A particle on a graph of six sites and seven bonds with one lead

A particle hops with amplitude −1 along the bonds 1–2, 2–3, 2–4, 2–5, 2–6, 4–6, 5–6, and along semi-infinite chains: one at site 6. The graph's sites have energies ε, and the chains' sites 0. Is the bottom of the spectrum, E₀, a bound state below the band edge −2?
  (a) ε = (0, 0, 0, 1, 0, 1)
  (b) ε = (−1, 1, 0, 0, 0, −1)
  (c) ε = (0, 1, 0, 1, 0, 1)
  (d) ε = (3, 2, 1, 1, 2, 3)

Bounds are rounded outwards (lower ones down, upper ones up). Percentages come from the rounded numbers as printed.

(a) No hopping is positive, so for any positive ψ, H minus the ratios Hψ/ψ is a sum of squares. The least ratio is therefore a lower bound, even if ψ is not normalizable. Let ψ change by a factor x with each step out along a chain, where the ratio is then −x − 1/x. With x = 1/2 and ψ = (9, 23, 9, 11, 15, 16), Hψ on the graph is
  −23, −9 − 9 − 11 − 15 − 16 = −60, −23, 11 − 23 − 16 = −28, −23 − 16 = −39, 16 − 23 − 11 − 15 − 8 = −41
The least ratio is −60/23 there and −5/2 outside, so E₀ ≥ −60/23 ≥ −2.6087.

For an upper bound, take x = 1/2 and ψ = (3, 8, 3, 4, 5, 5). A chain at site i has the amplitudes ψᵢx, ψᵢx², …, which add ψᵢ²x²/(1 − x²) to the squared norm and −2ψᵢ²x/(1 − x²) to the energy. Over the chains Σψᵢ² = 25, so ⟨H⟩ = [−2(24 + 24 + 32 + 40 + 40 + 20 + 25) + 16 + 25 − 25·(4/3)]/[148 + 25·(1/3)] = −1207/469 ≤ −2.5735. As that is below −2, the particle binds.

Hence −2.6087 ≤ E₀ ≤ −2.5735, a gap of 6.1% of the trial state's binding energy (2.5735 − 2 = 0.5735). Numerically (uncertified) E₀ ≈ −2.5807, so the lower bound has 80% of the slack.

(b) With x = 3/8 and ψ = (9, 18, 6, 15, 15, 28), Hψ is
  −9 − 18 = −27, 18 − 9 − 6 − 15 − 15 − 28 = −55, −18, −18 − 28 = −46, −18 − 28 = −46, −28 − 18 − 15 − 15 − 21/2 = −173/2
The least ratio is −173/56 there and −73/24 outside, so E₀ ≥ −173/56 ≥ −3.0893.

For an upper bound, take x = 1/3 and ψ = (3, 6, 2, 5, 5, 9). Over the chains Σψᵢ² = 81, so ⟨H⟩ = [−2(18 + 12 + 30 + 30 + 54 + 45 + 45) − 9 + 36 − 81 − 81·(3/4)]/[180 + 81·(1/8)] = −518/169 ≤ −3.0650. As that is below −2, the particle binds.

Hence −3.0893 ≤ E₀ ≤ −3.0650, a gap of 2.3% of the trial state's binding energy (3.065 − 2 = 1.065). Numerically E₀ ≈ −3.0687, so the lower bound has 85% of the slack.

(c) With x = 5/8 and ψ = (12, 27, 12, 16, 23, 25), Hψ is
  −27, 27 − 12 − 12 − 16 − 23 − 25 = −61, −27, 16 − 27 − 25 = −36, −27 − 25 = −52, 25 − 27 − 16 − 23 − 125/8 = −453/8
The least ratio is −453/200 there and −89/40 outside, so E₀ ≥ −2.265.

For an upper bound, take x = 3/5 and ψ = (3, 7, 3, 4, 6, 6). Over the chains Σψᵢ² = 36, so ⟨H⟩ = [−2(21 + 21 + 28 + 42 + 42 + 24 + 36) + 49 + 16 + 36 − 36·(15/8)]/[155 + 36·(9/16)] = −1578/701 ≤ −2.2510. As that is below −2, the particle binds.

Hence −2.265 ≤ E₀ ≤ −2.2510, a gap of 5.6% of the trial state's binding energy (2.251 − 2 = 0.251). Numerically E₀ ≈ −2.2544, so the lower bound has 76% of the slack.

(d) With x = 1 and ψ = (1, 3, 2, 2, 2, 2), Hψ is
  3 − 3 = 0, 6 − 1 − 2 − 2 − 2 − 2 = −3, 2 − 3 = −1, 2 − 3 − 2 = −3, 4 − 3 − 2 = −1, 6 − 3 − 2 − 2 − 2 = −3
The least ratio is −3/2 there and −2 outside, so E₀ ≥ −2. So nothing binds below the band. Long waves on a chain approach −2, so E₀ = −2.